Planar squeezing of a spin 4: bounds from sums of squares

How closely can a spin have both S_x = 3 and S_y = 0? The mean of (S_x − 3)² + 0.25 S_y² is that of H + 9. On the 9 states of S = 4, with [S_x, S_y] = iS_z,
H = S_x² + 0.25 S_y² − 6 S_x.
Bound the lowest eigenvalue E.

Bounds are rounded outwards (lower ones down, upper ones up). Gaps and percentages come from the printed numbers, unless stated otherwise.

A coherent state along the unit vector n has ⟨S_x²⟩ = 14 n_x² + 2, so ⟨H⟩ = 14 n_x² + 3.5 n_y² − 24 n_x + 2.5. At n = (√0.7296, 0, 0.52), E ≤ −7.7855. At the unrounded minimum the curvatures of ⟨H⟩/S are 1.750 and 1.857, so harmonic fluctuations would lower its −7.78571 by (√1.857 − √1.750)²/4, to −7.78611 (uncertified). With m the projection on the unrounded best n, the states m = 3 and 2 lie 1.80 and 4.56 above m = 4, and |⟨4|H|2⟩| ≈ 0.0405. Mixing m ≥ 2 gives E ≤ −7.78625 and m ≥ 0 gives E ≤ −7.78824.

Berezin–Lieb. H is an integral over coherent-state projectors, which resolve the identity, of a function found by S_x → 5 n_x and S_x² → 5·5.5 n_x² − 2.5. So E is at least that function's minimum on the sphere. The function is 27.5 n_x² + 6.875 n_y² − 30 n_x − 3.125. Completing squares, E ≥ −3.125 − 15²/27.5 ≥ −11.3069.

Real squares. No multiple of the Casimir S_x² + S_y² + S_z² = 20 is needed. Completing each square, E ≥ 0 − 3² ≥ −9.0000. Equality would need the sharp values S_x = 3 and S_y = 0, against ΔS_y ΔS_z ≥ |⟨S_x⟩|/2 = 1.5.

Complex squares are positive too, and bring in the commutators:
A = 1.0047 S_x − 2.98275, A†A = 1.00942209 S_x² − 5.99353785 S_x + 8.8967975625,
B = 0.0047 S_z − 0.0345 iS_y, B†B = 0.00119025 S_y² + 0.00002209 S_z² − 0.00016215 S_x.
With 0.0047 times the Casimir,
H + 0.094 = 1.0047 S_x² + 0.2547 S_y² + 0.0047 S_z² − 6 S_x = A†A/1.0047 + B†B/0.0047 + r S_y² − 2.98275²/1.0047,
where r = 0.2547 − 0.0345²/0.0047 ≈ 0.0015 > 0. So E ≥ −0.094 − 2.98275²/1.0047 ≥ −8.9492.

Diagonalization gives E ≤ −7.817942, which is about 0.0322 below the best coherent state's −7.78571. Gaps are shares of that 0.0322. The ground state's unrounded moments give ⟨A†A/1.0047⟩ ≈ 0.15, ⟨B†B/0.0047⟩ ≈ 0.98 and ⟨r S_y²⟩ ≈ 0.0060. The harmonic estimate is too high by 99%. The best sums of squares of polynomials of degree d in the spin give these bounds, beside the (uncertified) moments of their dual solutions. Each row has its own certificate, which isn't printed, so d = 1 can beat the rounded squares above.
d | operators | E ≥ | gap | ⟨S_x²⟩ | ⟨S_y²⟩ | ⟨S_z²⟩ | ⟨S_x⟩ | time
1 | 4 | −8.948883 | 3512% | 8.81 | 0.20 | 10.98 | 2.97 | 20 ms
2 | 9 | −7.818017 | 0.23% | 8.70 | 4.14 | 7.16 | 2.93 | 70 ms
3 | 16 | −7.817943 | 0.0031% | 8.71 | 4.13 | 7.16 | 2.93 | 0.2 s
exact | – | −7.817943 | – | 8.71 | 4.13 | 7.16 | 2.93 | –

For other spins, with the linear terms multiplied by S/4, the energy, that scale and each method's gap are below. The row S = 4 uses the figures above, and the others unrounded ones.
S | E ≤ | scale | Berezin–Lieb | real squares | d = 1 | d = 2
2 | −1.7870 | 0.0371 | 5440% | 1249% | 1148% | ≤0.01%
4 | −7.8179 | 0.0322 | 10835% | 3671% | 3512% | 0.23%
8 | −33.5243 | 0.124 | 4992% | 1991% | 1941% | 36%
16 | −138.8099 | 0.165 | 7101% | 3150% | 3107% | 43%